Bounds from closed walks for the Hubbard model on the Lieb lattice at n = 1

Spin-½ electrons move on an infinite two-dimensional lattice with sites A, B and C in each cell. Each cell's bonds, with the far end's cell offset in brackets, are A–B, A–C, B–A(1,0), C–A(0,1). Coordination numbers are 4 for A, and 2 for B and C.

  H = −Σ_bonds t T_ij + Σ_sites U d_i,

with T_ij = Σ_σ (c†_iσ c_jσ + h.c.), n_i = n_i↑ + n_i↓ and d_i = n_i↑ n_i↓. Here t = 1 and U = 16. There is n = 1 electron per site, and e is the ground-state energy per site. What do closed walks prove about e and ⟨d⟩?

Bounds are rounded outwards (lower ones down, upper ones up). Gaps come from the printed bounds, as does the percentage after “at least”, which is rounded down.

The Langer–Mattis bound. The lattice is bipartite, with A on one side and B and C on the other, so averaging over particle–hole conjugation makes every ⟨n_iσ⟩ = ½. Then b_iσ = (2n_i,−σ − 1)c_iσ has {b, b†} = 1 and ⟨{c, b†}⟩ = 0, so c and b obey Pauli's principle as two orbitals would. Since d = (c†b + b†c)/4 + n_σ/2, H is quadratic in them apart from U/4 per site, and a level ε of the hopping matrix gives the block [[ε, 2], [2, 0]] for each spin. Filling the negative levels gives
  e ≥ 4 − avg √(ε² + 16),
where avg is the mean over that matrix's spectrum. The Fermi sea in a staggered magnetic field ±Δ has ⟨d_i⟩ = ¼ − m_i², m_i being its staggered shift of ⟨n_i↑⟩. With |U|m² ≥ 2Δm − Δ²/|U|,
  e ≤ 4 + Δ²/16 − avg √(ε² + Δ²).

At wave vector k the levels solve ε³ − (4 + 2 cos k₁ + 2 cos k₂)ε = 0. Let w count the walks of j steps to each site. Then Σw², averaged over the start, is M_2j = avg ε^2j.
  From A, by j:
    1: 1 on B(−1,0), C(0,−1), B, C. Σw² = 4.
    2: 4 on A; 1 on A(−1,0), A(0,−1), A(0,1), A(1,0). Σw² = 20.
    3: 5 on B(−1,0), C(0,−1), B, C; 1 on B(−2,0), B(−1,−1), C(−1,−1), C(−1,0), B(−1,1), C(0,−2), B(0,−1), B(0,1), C(0,1), C(1,−1), B(1,0), C(1,0). Σw² = 112.
    4: 20 on A; 8 on A(−1,0), A(0,−1), A(0,1), A(1,0); 2 on A(−1,−1), A(−1,1), A(1,−1), A(1,1); 1 on A(−2,0), A(0,−2), A(0,2), A(2,0). Σw² = 676.
    5: 28 on 4 sites; 10 on 8 sites; 9 on 4 sites; 2 on 8 sites; 1 on 12 sites. Σw² = 4304.
    6: 112 on A; 57 on 4 sites; 24 on 4 sites; 12 on 4 sites; 3 on 8 sites; 1 on 4 sites. Σw² = 28496.
  From B (and likewise C), by j:
    1: 1 on A, A(1,0). Σw² = 2.
    2: 2 on B; 1 on B(−1,0), C(0,−1), C, C(1,−1), B(1,0), C(1,0). Σw² = 10.
    3: 5 on A, A(1,0); 1 on A(−1,0), A(0,−1), A(0,1), A(1,−1), A(1,1), A(2,0). Σw² = 56.
    4: 10 on B; 6 on 6 sites; 2 on B(0,−1), B(0,1); 1 on 14 sites. Σw² = 338.
    5: 28 on A, A(1,0); 10 on A(0,−1), A(0,1), A(1,−1), A(1,1); 9 on A(−1,0), A(2,0); 2 on A(−1,−1), A(−1,1), A(2,−1), A(2,1); 1 on A(−2,0), A(0,−2), A(0,2), A(1,−2), A(1,2), A(3,0). Σw² = 2152.
    6: 56 on B; 38 on 4 sites; 37 on B(−1,0), B(1,0); 20 on B(0,−1), B(0,1); 12 on 4 sites; 11 on 8 sites; 10 on B(−2,0), B(2,0); 2 on 10 sites; 1 on 14 sites. Σw² = 14248.
So M_2 = (4 + 2 × 2)/3 = 8/3, M_4 = (20 + 2 × 10)/3 = 40/3, M_6 = (112 + 2 × 56)/3 = 224/3, M_8 = (676 + 2 × 338)/3 = 1352/3, M_10 = 8608/3 and M_12 = 56992/3.

In x = ε², the square root has negative even derivatives and positive odd ones. So Gauss's quadrature overestimates its mean, and Radau's, with an extra node at x = 0, underestimates it.
  One Gauss node, at M_2: e ≥ 4 − √(8/3 + 16) ≥ −0.3205.
  One Radau node, at M_4/M_2 = 5 with weight M_2²/M_4 = 8/15, and Δ = 7.8: 4 + 3.8025 − (7/15) × 7.8 − (8/15)√(5 + 60.84) gives e ≤ −0.1650.
More nodes are zeros of the orthogonal polynomials P_(j+1) = εP_j − a_j P_(j−1), with a_j = 8/3, 7/3, 9/7, 71/21, 245/213, 6987/2485. Each sum is of weight × square root, and its bound is certified from unrounded values.
  Gauss, to M_6: 7x² − 44x + 24 = 0 at 0.60337 and 5.68234; 0.59376 × 4.07472 + 0.40624 × 4.65643 ≈ 4.31103, so e ≥ −0.3111.
  Radau, to M_8, Δ = 7.8: 3x² − 29x + 61 = 0 at 3.09328 and 6.57338; 0.38798 × 7.80000 + 0.38975 × 7.99583 + 0.22227 × 8.21057 ≈ 7.96758, so e ≤ −0.1650.
  Gauss, to M_10: 71x³ − 768x² + 1957x − 280 = 0 at 0.15202, 3.75358 and 6.91130; 0.44511 × 4.01896 + 0.39142 × 4.44450 + 0.16347 × 4.78657 ≈ 4.31101, so e ≥ −0.3111.
  Radau, to M_12, Δ = 7.8: 35x³ − 477x² + 1916x − 2139 = 0 at 1.86049, 4.55231 and 7.21576; 0.36294 × 7.80000 + 0.19966 × 7.91836 + 0.32326 × 8.08655 + 0.11414 × 8.24959 ≈ 7.96758, so e ≤ −0.1650.
Walks of 16, 24 or 32 steps give −0.3111 ≤ e ≤ −0.1650, in <0.1 s. By Radau's rule the lower formula is at most −0.3110.

Anderson's bound instead spreads one cell of H − μN over equivalent terms of an operator h on the sites A01 B01 C10 A11 B11 C11, numbered from 1, and takes its lowest level over all particle numbers. Sites are named by position, so B10 is site B of cell (1,0). The best weights, at μ = 8, round to
  h = −0.74 T_12 − 1.41 T_24 − 1.85(T_34 + T_45 + T_46)/3 − 0.15 d_1 + 16.15 d_4 + 27.05 d_2 + 4.95(d_3 + d_5 + d_6)/3 + 0.07 n_1 − 8.07 n_4 − 13.53 n_2 − 2.47(n_3 + n_5 + n_6)/3.
With 0, 1, 2, … electrons the lowest levels are about 0.00, −13.91, −22.16, −23.14, −23.92, −24.691, −24.694, −24.701, −23.92, −23.14, −22.16, −13.91, 0.00. The proved minimum gives e ≥ [−24.7011 + 8 × 3]/3 = −0.2337. A separate certificate, not shown, has less rounded coefficients, and its own minimum over all particle numbers gives −0.2314.
Below, U varies, and the best bounds' gap is relative to |upper bound|.
U | Langer–Mattis | cluster | upper bound | gap
4 | −0.7897 | −0.7674 | −0.5810 | 32%
8 | −0.5369 | −0.4588 | −0.3215 | 43%
16 | −0.3111 | −0.2314 | −0.1650 | 40%
32 | −0.1636 | −0.1137 | −0.0831 | 37%
64 | −0.0830 | −0.0562 | −0.0416 | 35%
The cluster is better in every row. At large U the two formulas tend to −(16/3)/|U| and −(8/3)/|U|.

At U = 16, a matrix-product state of bond dimension 120 on independent strips improves the upper bound to −0.1874, so at least 15% of the gap between the two 32-step bounds lies on the upper side. Thus −0.2314 ≤ e ≤ −0.1874. The lower bound comes from the separate certificate for the cluster. Since e is concave in U with slope ⟨d⟩, the chord to U = 32 gives ⟨d⟩ ≥ (−0.1137 + 0.1874)/16 ≥ 0.004, and that to U = 8 gives ⟨d⟩ ≤ (−0.1874 + 0.4588)/8 ≤ 0.034. Uncertified, the lower formula's slope is 0.017, and the best trial state has 0.011.